Quantum energy of scalar vibrations on the square lattice with axial second neighbours at T = 1/4

The infinite square lattice with axial second neighbours has a site at each integer (r₁,r₂). Bonds join sites that differ by (1,0), (0,1) or (2,0). Each site has one displacement u, with mass 1 and a pinning energy (1/2)u². Bonds have energy ½κ(u − u′)², with κ = 1 on every bond. With ħ and Boltzmann's constant 1, bound W, the excess of the quantum over the classical mean energy per mode.

Bounds are rounded outwards (lower ones down, upper ones up), and the gaps between them come from the printed numbers.

W is the mean of g = T(y coth y − 1), y = 2√x, over the eigenvalues x = ω² of D, the matrix of force constants. As a sum of 2Tx/(x + ν²) over Matsubara frequencies ν, g(x) has derivatives of alternating sign. The largest absolute row sum of D is 13, so x ≤ 13, and pinning gives x ≥ 1.

Summing the squares in a row of Dᵏ gives the diagonal of D²ᵏ.
D²: 7² + 6×1² = 55; D⁴: 55² + 2×14² + 2×13² + 2×12² + 10×2² + 4×1² = 4087; D⁶: 463² + 2×162² + 2×141² + 2×120² + 4×39² + 2×38² + 4×36² + 2×21² + 2×18² + 4×6² + 14×3² + 4×1² = 351379.

For k = 0, 1, …, the moments mₖ = ⟨xᵏ⟩ begin 1, 7, 55, 463, 4087, 37377, 351379, 3376765. The means of (13 − x)xᵏ begin 6, 36, 252, 1932, 15754, 134522. Those of (x − 1)xᵏ begin 6, 48, 408, 3624, 33290, 314002, and with both factors 30, 216, 1680, 13822.

A Gauss, Radau or Lobatto rule replaces the spectrum by a few weighted nodes with the same moments up to order K, fixing none, one or both ends of x's range as nodes. The others are the roots of a polynomial that is orthogonal under the weight which vanishes at those ends. The rule integrates a Hermite interpolant of g, whose remainder has one sign, so rules with a node at 1 give lower bounds and the others upper bounds.
K = 1: Lobatto gives (1/2) g(1) + (1/2) g(13) ≈ 0.134 + 0.776, so W ≥ 0.910.
   Gauss gives g(7), so W ≤ 1.073.
K = 2: Radau gives (1/7) g(1) + (6/7) g(8) ≈ 0.038 + 0.998, so W ≥ 1.036.
   Radau gives (6/7) g(6) + (1/7) g(13) ≈ 0.836 + 0.222, so W ≤ 1.058.
K = 3: Lobatto gives (3/31) g(1) + (750/899) g(36/5) + (2/29) g(13) ≈ 0.02600 + 0.91076 + 0.10709, so W ≥ 1.0438.
   Gauss, from the roots of x² − 13x + 36, gives (2/5) g(4) + (3/5) g(9) ≈ 0.3003 + 0.7500, so W ≤ 1.0503.
K = 4: Radau, from the roots of x² − 15x + 52, gives (1/19) g(1) + 0.5120 g((15 − √17)/2) + 0.4354 g((15 + √17)/2) ≈ 0.0141 + 0.4691 + 0.5643, so W ≥ 1.0475.
   Radau, from the roots of 3x² − 35x + 84, gives 0.2906 g((35 − √217)/6) + 0.67996 g((35 + √217)/6) + (1/34) g(13) ≈ 0.1948 + 0.8088 + 0.0457, so W ≤ 1.0493.
K = 5: Lobatto, from the roots of 312x² − 4315x + 13596, gives (405/9593) g(1) + 0.4115895 g(4.85565) + 0.5319191 g(8.97448) + 0.01427314 g(13) ≈ 0.011342 + 0.350717 + 0.663777 + 0.022163, so W ≥ 1.04799.
   Gauss, from the roots of 24x³ − 457x² + 2557x − 3876, gives 0.151801 g(2.45206) + 0.5430206 g(6.579920) + 0.3051788 g(10.00968) ≈ 0.081356 + 0.560754 + 0.406472, so W ≤ 1.04859.
K = 6: Radau, from the roots of 876x³ − 18600x² + 122123x − 241288, gives 0.02804 g(1) + 0.22308 g(3.6852) + 0.51507 g(7.2782) + 0.2338 g(10.27) ≈ 0.00753 + 0.15855 + 0.56604 + 0.31618, so W ≥ 1.04830.
   Radau, from the roots of 2430x³ − 43392x² + 225305x − 311826, gives 0.12255677 g(2.2042797) + 0.484187 g(6.08422) + 0.38709 g(9.5683) + 0.0061661 g(13) ≈ 0.060820 + 0.476168 + 0.501919 + 0.009575, so W ≤ 1.04849.

Gaps are relative to the last row's midpoint, W ≈ 1.05, and K = 9 is skipped.
K | W ≥ | W ≤ | gap/W
6 | 1.04830 | 1.04849 | 0.018%
7 | 1.048350 | 1.048412 | 0.0059%
8 | 1.048382 | 1.048402 | 0.0019%
10 | 1.0483900 | 1.0483922 | 0.00021%
11 | 1.04839055 | 1.04839126 | 6.8×10⁻⁵%
These rules and 20 exact moments took 0.05 s. The Wigner–Kirkwood series begins 7/3 − 44/9 + 14816/945 − 261568/4725 ≈ −42.24, with growing terms. Over a range of T, K = 8 gives:
T | W ≥ | W ≤
1 | 0.519507 | 0.519508
1/2 | 0.818926 | 0.818927
1/4 | 1.048382 | 1.048402
1/8 | 1.172724 | 1.172791
1/16 | 1.235218 | 1.235289

The derivatives of √x and ln x alternate too, so the K = 11 rules put the zero-point energy per mode at 1.2977493 ≤ ⟨ω⟩/2 ≤ 1.2977562. Applied to T ln(2 sinh y), which includes the classical T ln(ω/T), they give the whole free energy per mode, 1.297630 ≤ f ≤ 1.297642.